Bounds on He₃H₂⁶⁺ (line, R = 1.5 bohr) carried over from other molecules

Two electrons move in the continuum around fixed nuclei: H(1), He(1), He(2), He(3) and H(2) lie on a line in that order, with spacing R, where R = 1.5. In atomic units Ĥ = h₁ + h₂ + 1/r₁₂, with h = −∇²/2 − 1/r_H(1) − 2/r_He(1) − 2/r_He(2) − 2/r_He(3) − 1/r_H(2). Energies omit the nuclear repulsion, 2·2/1.5 + 2·4/1.5 + 2·2/3 + 4/3 + 2·2/4.5 + 1/6 ≈ 11.722. The point group is D∞h, of whose rotations about the z axis only multiples of 45° are used to sort the states. How well do certified results for other charges and sizes bound the energy E of its lowest singlet and triplet, with no new integral?

Bounds are rounded outwards (lower ones down, upper ones up), with L/κ and its weighted sum rounded down. Percentages come from the printed numbers.

Let another molecule have the certified lower bound L, and fit on some of these centres when enlarged κ times. Scaling gives κT − ΣZ/r + 1/r₁₂ ≥ L/κ with its charges Z, where T is the kinetic energy. Averaging over equivalent placings shares those charges out. From a library of solved molecules of comparable charge and size, a linear program picks some, with weights w that use no more repulsion than Ĥ has (Σw ≤ 1), and leave a share t = 1 − Σwκ ≥ 0 of T. If charges totalling z are still missing, they and tT are bounded like a hydrogenic atom, which costs z²/t for singlets and 5z²/(8t) for triplets. Then E is at least Σ wL/κ less that cost. Each row names a molecule, its charges and the centres that it is put on, and κ is the first two centres' distance here over that in the molecule (rounded up if irrational).

singlets of diatomics | L | κ | Z at H(1) | Z at He(1) | Z at He(2) | L/κ | w
Be₂⁶⁺ (4, 4) on H(1), He(2) | −18.805 | 3/2.5 = 1.2 | 2 | 0 | 4 | −15.671 | 0.25
Be₂⁶⁺ (4, 4) on He(1), He(3) | −18.805 | 3/2.5 = 1.2 | 0 | 4 | 0 | −15.671 | 0.25
C₂¹⁰⁺ (6, 6) on H(1), He(1) | −44.857 | 1.5/1.25 = 1.2 | 3 | 3 | 0 | −37.381 | 1/6
C₂¹⁰⁺ (6, 6) on He(1), He(2) | −44.857 | 1.5/1.25 = 1.2 | 0 | 3 | 6 | −37.381 | 1/6
weighted sum |  | 1 | 1 | 2 | 2 | −20.2959 | 5/6

No charge is missing, so E ≥ −20.2959.

singlets of up to four centres | L | κ | Z at H(1) | Z at He(1) | Z at He(2) | L/κ | w
He₄⁶⁺ (2, 2, 2, 2) on H(1), He(1), He(2), He(3) | −11.677 | 1.5/1.25 = 1.2 | 1 | 2 | 2 | −9.731 | 5/9
He₄⁶⁺ (2, 2, 2, 2) on H(1), He(1), He(2), He(3) | −8.660 | 1.5/2 = 0.75 | 1 | 2 | 2 | −11.547 | 4/9
weighted sum |  | 1 | 1 | 2 | 2 | −10.5382 | 1

No charge is missing, so E ≥ −10.5382.

singlets of up to five centres | L | κ | Z at H(1) | Z at He(1) | Z at He(2) | L/κ | w
Li₃He⁹⁺ (3, 3, 3, 2) on He(1), He(2), He(3), H(2) | −22.412 | 1.5/1 = 1.5 | 1 | 3 | 3 | −14.942 | 0.5
H₅³⁺ (1, 1, 1, 1, 1) on H(1), He(1), He(2), He(3), H(2) | −2.800 | 1.5/3 = 0.5 | 1 | 1 | 1 | −5.600 | 0.5
weighted sum |  | 1 | 1 | 2 | 2 | −10.2710 | 1

No charge is missing, so E ≥ −10.2710. From above, the library's best singlet trial function for this shape, that of He₅⁸⁺ (2, 2, 2, 2, 2) on H(1), He(1), He(2), He(3), H(2), with κ = 1.2, has T ≤ 3.980, 1/r₁₂ ≤ 0.723 and Σ1/r ≥ 1.008 at H(1)/H(2), 2.144 at He(1)/He(3) and 2.679 at He(2), so E ≤ 3.980/1.2² + (0.723 − 2·1.008 − 4·2.144 − 2·2.679)/1.2 ≤ −9.925.

triplets of diatomics | L | κ | Z at H(1) | Z at He(1) | Z at He(2) | L/κ | w
Be₂⁶⁺ (4, 4) on H(1), He(2) | −18.805 | 3/2.5 = 1.2 | 2 | 0 | 4 | −15.671 | 0.25
Be₂⁶⁺ (4, 4) on He(1), He(3) | −18.805 | 3/2.5 = 1.2 | 0 | 4 | 0 | −15.671 | 0.25
C₂¹⁰⁺ (6, 6) on H(1), He(1) | −44.837 | 1.5/1.25 = 1.2 | 3 | 3 | 0 | −37.365 | 1/6
C₂¹⁰⁺ (6, 6) on He(1), He(2) | −44.837 | 1.5/1.25 = 1.2 | 0 | 3 | 6 | −37.365 | 1/6
weighted sum |  | 1 | 1 | 2 | 2 | −20.2905 | 5/6

No charge is missing, so E ≥ −20.2905.

triplets of up to four centres | L | κ | Z at H(1) | Z at He(1) | Z at He(2) | L/κ | w
He₄⁶⁺ (2, 2, 2, 2) on H(1), He(1), He(2), He(3) | −11.301 | 1.5/1.25 = 1.2 | 1 | 2 | 2 | −9.418 | 5/9
He₄⁶⁺ (2, 2, 2, 2) on H(1), He(1), He(2), He(3) | −8.578 | 1.5/2 = 0.75 | 1 | 2 | 2 | −11.438 | 4/9
weighted sum |  | 1 | 1 | 2 | 2 | −10.3158 | 1

No charge is missing, so E ≥ −10.3158.

triplets of up to five centres | L | κ | Z at H(1) | Z at He(1) | Z at He(2) | L/κ | w
Li₃He⁹⁺ (3, 3, 3, 2) on He(1), He(2), He(3), H(2) | −21.552 | 1.5/1 = 1.5 | 1 | 3 | 3 | −14.368 | 0.5
H₅³⁺ (1, 1, 1, 1, 1) on H(1), He(1), He(2), He(3), H(2) | −2.789 | 1.5/3 = 0.5 | 1 | 1 | 1 | −5.578 | 0.5
weighted sum |  | 1 | 1 | 2 | 2 | −9.9730 | 1

No charge is missing, so E ≥ −9.9730. From above, the library's best triplet trial function for this shape, that of He₅⁸⁺ (2, 2, 2, 2, 2) on H(1), He(1), He(2), He(3), H(2), with κ = 1.2, has T ≤ 4.422, 1/r₁₂ ≤ 0.487 and Σ1/r ≥ 1.131 at H(1)/H(2), 2.271 at He(1)/He(3) and 2.159 at He(2), so E ≤ 4.422/1.2² + (0.487 − 2·1.131 − 4·2.271 − 2·2.159)/1.2 ≤ −9.576.

Solving this system directly shows the losses. In brackets is each bound's distance from the direct upper bound, relative to the ionization energy (the ion's ground energy, from a separate trial function, less this level's upper bound: −5.495 + 10.110 = 4.615 for ¹Σg⁺, −5.495 + 9.842 = 4.347 for ³Σu⁺):

spin | direct enclosure | direct, without electron repulsion | carried lower bounds | carried upper bound
singlet | [−10.1110323, −10.1109778] | −10.996 (19%) | −20.2959 (221%), −10.5382 (9.3%), −10.2710 (3.5%) | −9.925 (4.0%)
triplet | [−9.8429274, −9.8428981] | −10.359 (12%) | −20.2905 (240%), −10.3158 (11%), −9.9730 (3.0%) | −9.576 (6.1%)